Weighted clusters for the spin-1/2 J–Q model on the bilayer Union Jack lattice, J = (0.4, 1, 0.2, 0.5), Q = 1

Spins 1/2 sit on the infinite bilayer Union Jack lattice. Its 2D cell has four sites (A1, A2, B1, B2), and A1(1,0) is A1 shifted by (1,0) cells. Each cell's 14 bonds form four symmetry classes:
class 1, J₁ = 0.4: A1–A1(1,0), A1–A1(0,1), A2–A2(1,0), A2–A2(0,1) (in a layer, making separate nets)
class 2, J₂ = 1: A1–B1, A1–B1(−1,0), A1–B1(0,−1), A1–B1(−1,−1), A2–B2, A2–B2(−1,0), A2–B2(0,−1), A2–B2(−1,−1) (in a layer, making separate nets)
class 3, J₃ = 0.2: A1–A2 (rungs, making dimers)
class 4, J₄ = 0.5: B1–B2 (rungs, making dimers)
H = Σ J Sᵢ·Sⱼ − Q Σ R counts each bond once, with Q = 1 and ħ = 1. Each cell has a term R on the rings A1–A1(0,1)–A1(1,1)–A1(1,0) and A2–A2(0,1)–A2(1,1)–A2(1,0). On a ring 1–2–3–4, R = Π₁₂Π₃₄ + Π₁₄Π₂₃, with the singlet projector Πᵢⱼ = 1/4 − Sᵢ·Sⱼ. Bound the ground-state energy per site, e.

Bounds are rounded outwards (lower ones down, upper ones up). Unless stated otherwise, gaps and percentages come from the printed numbers.

Let c₁, c₂, c₃, c₄ be the means of ⟨S·S⟩ over each class and r that of ⟨R⟩ over the rings. Then e = 0.4 c₁ + 2c₂ + 0.05 c₃ + 0.125 c₄ − 0.5 r. One bond has S·S = −3/4, 1/4 at total spin 0, 1, with levels −0.3, 0.1 in class 1; −0.75, 0.25 in class 2; −0.15, 0.05 in class 3; −0.375, 0.125 in class 4. R lies between 0 and 3/2. Term by term, e ≥ −0.3 − 2 × 0.75 − (1/4) × 0.15 − (1/4) × 0.375 − (1/2) × 1.5 > −2.6813.

Any state bounds e from above. These repeat a unit along the given cell vectors, perhaps with commuting or disjoint gates on top, so that interval arithmetic can evaluate them on the infinite lattice.
optimized unit | repeated by | e ≤
eight unentangled spins | (1,1) (1,−1) | −0.4881
one 16-site cluster | (2,0) (0,2) | −0.5771
two 12-site clusters joined by six 4-site gates | (2,0) (1,−3) | −0.6060

For Anderson's cluster bound, spread one cell's total couplings, 1.6 for c₁, 8 for c₂, 0.2 for c₃, 0.5 for c₄ and −2 for r, over the matching terms in a cluster, to make an operator W. Averaged over its symmetry copies, ⟨W⟩ = 4e in the ground state, so e ≥ λ/4 for its lowest eigenvalue λ. The weights can be tuned, and other terms added with weights that cancel over equivalent places, since neither changes that average. These are five of 35 clusters tried with tuned weights, each the best trade-off of bound and simplicity in its size range, except II, picked as a weaker contrast:
I, a class-4 bond with six of its eight neighbours: B1, B2, A1, A1(1,0), A1(0,1), A1(1,1), A2(1,0), A2(0,1)
II, a square with four of its 16 neighbours and two further sites: A1, A2, B2, B1, A1(−1,0), A1(0,−1), A2(−1,0), A2(0,−1), A1(−1,−1), A2(−1,−1)
III, a triangle with eight of its 14 neighbours: A1, B1, A1(0,1), B1(−1,0), B2, A2, A2(0,1), A1(1,0), A1(1,1), A1(−1,0), A1(−1,1)
IV, a class-2 bond with nine of its ten neighbours and two further sites: A1, B1, A2, B2, A1(1,1), A1(1,0), A1(0,1), B1(−1,0), B1(0,−1), A1(−1,0), A1(0,−1), A1(1,−1), A1(−1,1)
V, a class-2 bond with its ten neighbours and four further sites: A1, B1, A2, B2, A1(1,1), A1(1,0), A1(0,1), B1(−1,−1), B1(−1,0), B1(0,−1), A1(−1,0), A1(0,−1), A1(−1,−1), B2(−1,−1), A1(1,−1), A1(−1,1)

The table has certified lower bounds on e, with the number of free weights in brackets. The gap is from a row's best bound to the best trial state's energy, relative to 0.5435, that state's depth below the infinite-temperature energy −0.0625.
cluster | sites | bonds by class | equal weights | tuned weights | added pair terms | added four-site terms | gap | seconds
I | 8 | 4+6+2+1 | −1.3015 | −1.0442 (2) | −1.0442 (6) | −1.0441 (25) | 81% | 0.3
II | 10 | 8+2+4+1 | −1.8960 | −1.6895 (3) | −1.6682 (6) | −1.6575 (46) | 193% | 0.7
III | 11 | 8+10+2+1 | −1.0343 | −0.8707 (10) | −0.8655 (18) | not run | 48% | 0.7
IV | 13 | 10+13+1+1 | −0.9133 | −0.8023 (12) | −0.7906 (30) | not run | 34% | 3
V | 16 | 12+18+1+2 | −0.8805 | −0.7772 (9) | −0.7651 (27) | not run | 29% | 29
On V, tuned weights close 38% of the gap from −0.8805 and added pair terms 4.4%. The 8 sites of I beat the 10 of II by 0.6134.

Number the sites of V from 1 to 16. Each row's terms share its weight evenly.
for | terms | equal weight | mean in a ground state of that W | tuned weight
c₁ | 1–6, 1–7, 1–11, 1–12 | 8/15 | −0.318 | 2.6
c₁ | 5–6, 5–7, 11–13, 12–13 | 8/15 | −0.470 | −0.39
c₁ | 6–15, 7–16, 11–16, 12–15 | 8/15 | −0.230 | −0.61
c₂ | 1–2, 1–8 | 8/9 | 0.049 | 1.97
c₂ | 1–9, 1–10 | 8/9 | −0.080 | 1.54
c₂ | 2–5, 8–13 | 8/9 | 0.073 | 0.64
c₂ | 2–6, 2–7, 8–11, 8–12 | 16/9 | −0.137 | 2.01
c₂ | 3–4, 3–14 | 8/9 | −0.470 | 0.01
c₂ | 6–10, 7–9, 9–11, 10–12 | 16/9 | 0.097 | 1.42
c₂ | 9–16, 10–15 | 8/9 | −0.550 | 0.41
c₃ | 1–3 | 0.2 | −0.008 | 0.2
c₄ | 2–4, 8–14 | 0.5 | −0.448 | 0.5
r | 1–7–5–6, 13–11–1–12 | −1 | 1.062 | −0.96
r | 11–16–7–1, 12–1–6–15 | −1 | 0.749 | −1.04
Equal weights let c₂ be −0.550 on 9–16 but 0.097 on the equivalent 6–10. Tuning gives these two terms the weights 0.21 and 0.36, and both means become −0.094 in a mixture of the tuned W's lowest states. For total Sᶻ = 0, 1, 2, 3, 4, W's lowest levels are −3.1089, −3.1089, −3.0818, −2.9033, −2.7444, and no other sector goes below the least of them. With these rounded weights, interval Cholesky factorization proves W ≥ −3.1089, so e ≥ −0.7773. The table's −0.7772 comes from a separate certificate, with the weights tuned to seven decimals.

That optimum still tells apart operators that the lattice makes equivalent. Added terms equalize the sets (a), (b) and (c) in turn, each the best of up to four tried, using ten of the 18 further free weights.
set | added terms | mean just before its turn | weight
(a) | S·S on 1–4, 1–14 | 0.085 | 0.42
(a) | S·S on 2–3, 3–8 | 0.068 | 0.1
(a) | S·S on 3–9, 3–10 | 0.104 | −0.01
(a) | S·S on 4–5, 13–14 | 0.042 | −0.24
(a) | S·S on 4–6, 4–7, 11–14, 12–14 | 0.054 | −0.27
(b) | S·S on 2–11, 2–12, 6–8, 7–8 | 0.022 | 0.39
(b) | S·S on 2–15, 2–16, 8–15, 8–16 | −0.011 | −0.06
(b) | S·S on 5–9, 5–10, 9–13, 10–13 | −0.075 | −0.25
(b) | S·S on 6–9, 7–10, 9–12, 10–11 | −0.028 | −0.08
(c) | S·S on 1–5, 1–13 | 0.152 | −0.5
(c) | S·S on 1–15, 1–16 | 0.137 | −0.42
(c) | S·S on 6–7, 11–12 | 0.178 | 0.42
(c) | S·S on 6–12, 7–11 | 0.178 | 0.5
The 14 earlier weights are now 3.04, −0.57, −0.87, 2.51, 1.61, 0.48, 1.76, 0.06, 1.25, 0.33, 0.2, 0.5, −0.92, −1.08. With this rounding, W ≥ −3.0734, so e ≥ −0.7684, a gain of 0.0089. With unrounded weights, the three steps bring 35%, 20% and 45% of the gain. The table's −0.7651 comes from a separate certificate, with all 27 free weights tuned to seven decimals.

The best lower bound is the table's entry for V with added pair terms, whose certificate isn't printed. So −0.7651 ≤ e ≤ −0.6060, which is 0.1179 to 0.2770 below the unentangled state's −0.4881. Diagonalizing 20 sites with periods (2,−1) (1,2) gives an uncertified −0.6532.
uncertified mean | optimum of cluster V | best trial state | difference × coefficient in e
c₁ | −0.2739 | −0.2454 | 0.0114
c₂ | −0.0940 | −0.1064 | −0.0248
c₃ | −0.1243 | −0.1600 | −0.0018
c₄ | −0.5923 | −0.2166 | 0.0470
r | 0.7744 | 0.5202 | 0.1271
The last column adds up to 0.1589, which differs from cluster V's gap of 0.1591 owing to rounding.

Retuning cluster IV, without added terms, at other values of Q gives these bounds, beside some of its uncertified means:
Q | e ≥ | r
0.25 | −0.6666 | 0.002
0.5 | −0.6679 | 0.03
0.75 | −0.7073 | 0.71
1.25 | −0.9065 | 0.85
1.5 | −1.0146 | 0.87
2 | −1.2354 | 0.89
Used as a trial state at another Q, the original ground state has energy e + (−0.5 r)(Q − 1), which can't be below that row's bound. Since e ≤ −0.6060, Q = 2 gives r ≤ (−1.2354 + 0.6060)/(−0.5) ≤ 1.259.